Casimir bounds for a Heisenberg magnet on an infinite decorated chain of three sites per cell

Site i has spin sᵢ and spin vector Sᵢ (ħ = 1). H is the sum of h over all shifts of the site numbers by multiples of 3. Enclose the ground-state energy per cell, e₀, for
  (a) h = S₁·S₂ + S₁·S₃ + 2S₂·S₅ + 2S₃·S₄ + S₃·S₆, with all spins 1/2
  (b) h = 2S₁·S₂ + 3S₁·S₃ + 2S₂·S₅ + 2S₃·S₄ + 2S₃·S₆, with all spins 1/2
  (c) h = 3S₁·S₂ + S₁·S₃ + S₂·S₅ + 2S₃·S₄ + 3S₃·S₆, with all spins 5/2

Bounds are rounded outwards (lower ones down, upper ones up). Percentages come from the rounded numbers as printed.

(a) Giving each term its own lowest eigenvalue, e₀ ≥ −21/4. Larger blocks can do better, and the addition of angular momenta solves some of them. Translates of a term count as the same term.

If the spins of two groups of sites add up to p ≥ q, the scalar product of their spin vectors is at least −q(p + 1). Allowing stars (a site with some of its neighbours), write h as the sum of the left sides in
  S₄·S₃ ≥ −(1/2)·(3/2) = −3/4
  (1/2)S₄·(S₃ + S₅ + S₆) ≥ −(1/2)·(1/2)·(5/2) = −5/8
  (1/2)S₅·(S₂ + S₈) ≥ −(1/2)·(1/2)·2 = −1/2
  (1/2)S₅·(S₂ + S₄ + S₈) ≥ −5/8
  (1/2)S₆·(S₃ + S₄ + S₇ + S₉) ≥ −(1/2)·(1/2)·3 = −3/4
The shared terms add up: 1 + 1/2 + 1/2 = 2 for S₃·S₄; 1/2 + 1/2 = 1 for S₁·S₂, S₁·S₃; (1/2)·2 + (1/2)·2 = 2 for S₂·S₅; (1/2)·2 = 1 for S₃·S₆. So e₀ ≥ −13/4 = −3.25.

Over all pairs of a group with total spin S, Σ Sᵢ·Sⱼ = [S(S+1) − Σ sᵢ(sᵢ+1)]/2. Allowing fully connected groups, write h as the sum of the left sides in
  S₄·S₃ ≥ −3/4
  S₅·(S₂ + S₄ + S₈) ≥ −(1/2)·(5/2) = −5/4
  S₃·S₄ + S₃·S₆ + S₄·S₆ ≥ (3/4 − 3·(3/4))/2 = −3/4
Here 1 + 1 = 2 for S₃·S₄; 1·2 = 2 for S₂·S₅. So e₀ ≥ −11/4 = −2.75.

For an upper bound, take the state, repeated every six sites, with
  the singlets S₂·S₅ = S₃·S₄ = S₆·S₇ = −3/4
A bond between separate factors of the state gives ⟨Sᵢᶻ⟩⟨Sⱼᶻ⟩. Two cells give e₀ ≤ [2·(−3/4) + 2·(−3/4) + 2·(−3/4)]/2 = −9/4 = −2.25.

Hence −2.75 ≤ e₀ ≤ −2.25, a gap of 22% of the trial energy's depth below the spectrum's mean (at 0). A ring of 12 sites gives −2.550 (uncertified).

(b) Term by term, e₀ ≥ −33/4.

Allowing stars, write h as the sum of the left sides in
  S₁·S₃ ≥ −3/4
  S₄·(S₃ + S₅ + S₆) ≥ −5/4
  S₅·(S₂ + S₄ + S₈) ≥ −5/4
  S₆·(S₃ + S₄ + S₇ + S₉) ≥ −(1/2)·3 = −3/2
Here 1 + 1 + 1 = 3 for S₁·S₃; 1 + 1 = 2 for S₃·S₄, S₁·S₂; 1·2 = 2 for S₂·S₅, S₃·S₆. So e₀ ≥ −19/4 = −4.75.

Allowing fully connected groups, write h as the sum of the left sides in
  S₁·(S₂ + S₃) ≥ −(1/2)·2 = −1
  S₅·(S₂ + S₄ + S₈) ≥ −5/4
  2[S₃·S₄ + S₃·S₆ + S₄·S₆] ≥ 2(3/4 − 3·(3/4))/2 = −3/2
Here 1 + 1 = 2 for S₁·S₂; 1 + 2 = 3 for S₁·S₃; 1·2 = 2 for S₂·S₅. So e₀ ≥ −15/4 = −3.75.

For an upper bound, take the state, repeated every six sites, with
  the singlets S₁·S₃ = S₄·S₆ = S₅·S₈ = −3/4
Two cells give e₀ ≤ [3·(−3/4) + 3·(−3/4) + 2·(−3/4)]/2 = −3.

Hence −3.75 ≤ e₀ ≤ −3, a gap of 25% of the trial energy's depth below the spectrum's mean (at 0). A ring of 12 sites gives −3.450.

(c) Term by term, e₀ ≥ −175/2.

Allowing stars, write h as the sum of the left sides in
  2S₁·S₂ ≥ −2·(5/2)·(7/2) = −35/2
  (1/2)S₄·(S₃ + S₅) ≥ −(1/2)·(5/2)·6 = −15/2
  (1/2)S₅·(S₂ + S₄ + S₈) ≥ −(1/2)·(5/2)·(17/2) = −85/8
  (1/2)S₆·(S₃ + S₇ + S₉) ≥ −85/8
  S₆·(S₃ + S₄ + S₇ + S₉) ≥ −(5/2)·11 = −55/2
Here 2 + 1/2 + 1/2 = 3 for S₁·S₂; 1/2 + 1/2 + 1 = 2 for S₃·S₄; (1/2)·2 = 1 for S₂·S₅; (1/2)·2 + 1·2 = 3 for S₃·S₆. So e₀ ≥ −295/4 = −73.75.

Allowing fully connected groups, write h as the sum of the left sides in
  (5/2)S₁·S₂ ≥ −(5/2)·(5/2)·(7/2) = −175/8
  (1/2)S₅·(S₂ + S₄ + S₈) ≥ −85/8
  S₆·(S₃ + S₇ + S₉) ≥ −(5/2)·(17/2) = −85/4
  S₃·S₄ + S₃·S₆ + S₄·S₆ ≥ (3/4 − 3·(35/4))/2 = −51/4
Here 5/2 + 1/2 = 3 for S₁·S₂; (1/2)·2 = 1 for S₂·S₅; 1·2 + 1 = 3 for S₃·S₆; 1 + 1 = 2 for S₃·S₄. So e₀ ≥ −133/2 = −66.5.

For an upper bound, take the state, repeated every six sites, with
  S₄ and S₁ + S₃ + S₅ (spin 15/2) coupled to spin 5 down, with scalar product −85/4 and ⟨S₁ᶻ⟩ = ⟨S₃ᶻ⟩ = ⟨S₅ᶻ⟩ = −85/36, ⟨S₄ᶻ⟩ = 25/12
  S₂ᶻ = S₆ᶻ = 5/2
In a group of sites at its largest spin p, Sᵢ acts as sᵢ/p times the group's spin, and an inner bond gives sᵢsⱼ. The moments follow from a rule: if spins p and q are coupled to total spin S with Sᶻ = S, the first has the mean z component [S(S+1) + p(p+1) − q(q+1)]/(2S + 2). Two cells give e₀ ≤ [3·(−85/36)·(5/2) + 25/4 + (5/2)·(−85/36) + 2·(−85/12) + 3·(−85/36)·(5/2) + 3·(−85/12) + (25/12)·(5/2) + (−85/36)·(5/2) + 2·(5/2)·(−85/36) + 3·(5/2)·(−85/36)]/2 = −3625/72 ≤ −50.3472.

Hence −66.5 ≤ e₀ ≤ −50.3472, a gap of 32% of the trial energy's depth below the spectrum's mean (at 0).